Casimir bounds for a Heisenberg magnet on a tree of eight sites

Site i has spin sᵢ and spin vector Sᵢ (ħ = 1). Enclose the lowest eigenvalue E₀ of
  (a) H = S₁·S₂ + S₂·S₃ + S₃·S₄ + S₃·S₅ + S₅·S₆ + S₆·S₇ + S₆·S₈, with all spins 1/2
  (b) H = 2S₁·S₂ + 2S₂·S₃ + S₃·S₄ + S₃·S₅ − S₅·S₆ + S₆·S₇ + S₆·S₈, with all spins 1/2
  (c) H = S₁·S₂ + S₂·S₃ + S₃·S₄ + S₃·S₅ + S₅·S₆ + S₆·S₇ + S₆·S₈, with spin 1/2 on sites 1, 3, 7 and 8; 1 on sites 2, 4, 5 and 6

Bounds are rounded outwards (lower ones down, upper ones up). Percentages come from the rounded numbers as printed.

(a) Giving each term its own lowest eigenvalue, E₀ ≥ −21/4. Larger blocks can do better, and the addition of angular momenta solves some of them.

If the spins of two groups of sites add up to p ≥ q, the scalar product of their spin vectors is at least −q(p + 1). Allowing stars (a site with some of its neighbours), write H as the sum of the left sides in
  S₁·S₂ ≥ −(1/2)·(3/2) = −3/4
  S₃·(S₂ + S₄ + S₅) ≥ −(1/2)·(5/2) = −5/4
  S₆·(S₅ + S₇ + S₈) ≥ −5/4
So E₀ ≥ −13/4 = −3.25.

For an upper bound, take the state with
  S₄ + S₅ (spin 1) and S₃ coupled to spin 1/2 up, with scalar product −1 and ⟨S₃ᶻ⟩ = −1/6, ⟨S₄ᶻ⟩ = ⟨S₅ᶻ⟩ = 1/3
  S₇ + S₈ (spin 1) and S₆ coupled to spin 1/2 up, with scalar product −1 and ⟨S₆ᶻ⟩ = −1/6, ⟨S₇ᶻ⟩ = ⟨S₈ᶻ⟩ = 1/3
  the singlet S₁·S₂ = −3/4
In a group of sites at its largest spin p, Sᵢ acts as sᵢ/p times the group's spin, and an inner bond gives sᵢsⱼ. The moments follow from a rule: if spins p and q are coupled to total spin S with Sᶻ = S, the first has the mean z component [S(S+1) + p(p+1) − q(q+1)]/(2S + 2). A bond between separate factors of the state gives ⟨Sᵢᶻ⟩⟨Sⱼᶻ⟩. This gives ⟨H⟩ = −3/4 − 1/2 − 1/2 + (1/3)·(−1/6) − 1/2 − 1/2 = −101/36 ≤ −2.8055.

Hence −3.25 ≤ E₀ ≤ −2.8055, a gap of 16% of the trial energy's depth below the spectrum's mean (at 0). Numerically (uncertified) E₀ ≈ −3.0446, so the upper bound has 54% of the slack.

(b) Term by term, E₀ ≥ −25/4.

Allowing stars, write H as the sum of the left sides in
  −S₅·S₆ ≥ −1/4
  S₁·S₂ ≥ −3/4
  S₂·(S₁ + S₃) ≥ −(1/2)·2 = −1
  S₃·(S₂ + S₄ + S₅) ≥ −5/4
  S₆·(S₇ + S₈) ≥ −1
The shared terms add up: 1 + 1 = 2 for S₁·S₂, S₂·S₃. So E₀ ≥ −17/4 = −4.25.

For an upper bound, take 4a + 5b − 2c − 2d, where a = (1,2)(3,5)(4,7)(6,8), b = (1,2)(3,4)(5,8)(6,7), c = (1,4)(2,3)(5,7)(6,8), d = (1,2)(3,6)(4,5)(7,8) are products of singlets (↑↓ − ↓↑)/√2. Between two of them, Sᵢ·Sⱼ is −3/4 or 3/4 times the overlap if their bonds link i to j in an odd or even number of steps, and otherwise 0. So
  ⟨a|H|a⟩ = (3/4)(−2 − 1 − 1) = −3
  ⟨a|b⟩ = 1/4, ⟨a|H|b⟩ = (3/16)(−2 − 1 − 1 − 1 − 1 − 1) = −21/16
  ⟨a|c⟩ = −1/4, ⟨a|H|c⟩ = (−3/16)(−2 − 2 − 1 − 1 − 1) = 21/16
  ⟨a|d⟩ = 1/4, ⟨a|H|d⟩ = (3/16)(−2 + 1 − 1 − 1 + 1 − 1) = −9/16
  ⟨b|H|b⟩ = (3/4)(−2 − 1 − 1) = −3
  ⟨b|c⟩ = −1/4, ⟨b|H|c⟩ = (−3/16)(−2 − 2 − 1 − 1 − 1 − 1) = 3/2
  ⟨b|d⟩ = 1/4, ⟨b|H|d⟩ = (3/16)(−2 − 1 + 1 + 1 − 1 + 1) = −3/16
  ⟨c|H|c⟩ = (3/4)(−2 − 1) = −9/4
  ⟨c|d⟩ = 1/8, ⟨c|H|d⟩ = (3/32)(−2 − 2 − 1 + 1 + 1 + 1 − 1) = −9/32
  ⟨d|H|d⟩ = (3/4)(−2) = −3/2
and ⟨H⟩ = [16·(−3) + 40·(−21/16) − 16·(21/16) − 16·(−9/16) + 25·(−3) − 20·(3/2) − 20·(−3/16) + 4·(−9/4) + 8·(−9/32) + 4·(−3/2)]/[16 + 40·(1/4) − 16·(−1/4) − 16·(1/4) + 25 − 20·(−1/4) − 20·(1/4) + 4 + 8·(1/8) + 4] = −3.85.

Hence −4.25 ≤ E₀ ≤ −3.85, a gap of 10% of the trial energy's depth below the spectrum's mean (at 0). Numerically E₀ ≈ −3.9905, so the lower bound has 65% of the slack.

(c) Term by term, E₀ ≥ −8.

Allowing stars, write H as the sum of the left sides in
  S₁·S₂ ≥ −1
  S₃·(S₂ + S₄ + S₅) ≥ −(1/2)·4 = −2
  S₆·(S₅ + S₇ + S₈) ≥ −1·3 = −3
So E₀ ≥ −6.

For an upper bound, take the state with
  S₁ + S₃ (spin 1) and S₂ + S₄ (spin 2) coupled to spin 1 up, with scalar product −3 and ⟨S₁ᶻ⟩ = ⟨S₃ᶻ⟩ = −1/4, ⟨S₂ᶻ⟩ = ⟨S₄ᶻ⟩ = 3/4
  S₅ + S₇ + S₈ (spin 2) and S₆ coupled to spin 1 up, with scalar product −3 and ⟨S₅ᶻ⟩ = 3/4, ⟨S₆ᶻ⟩ = −1/2, ⟨S₇ᶻ⟩ = ⟨S₈ᶻ⟩ = 3/8
This gives ⟨H⟩ = −3/4 − 3/4 − 3/4 + (−1/4)·(3/4) − 3/2 − 3/4 − 3/4 = −87/16 = −5.4375.

Hence −6 ≤ E₀ ≤ −5.4375, a gap of 10% of the trial energy's depth below the spectrum's mean (at 0). Numerically E₀ ≈ −5.8236, so the upper bound has 69% of the slack.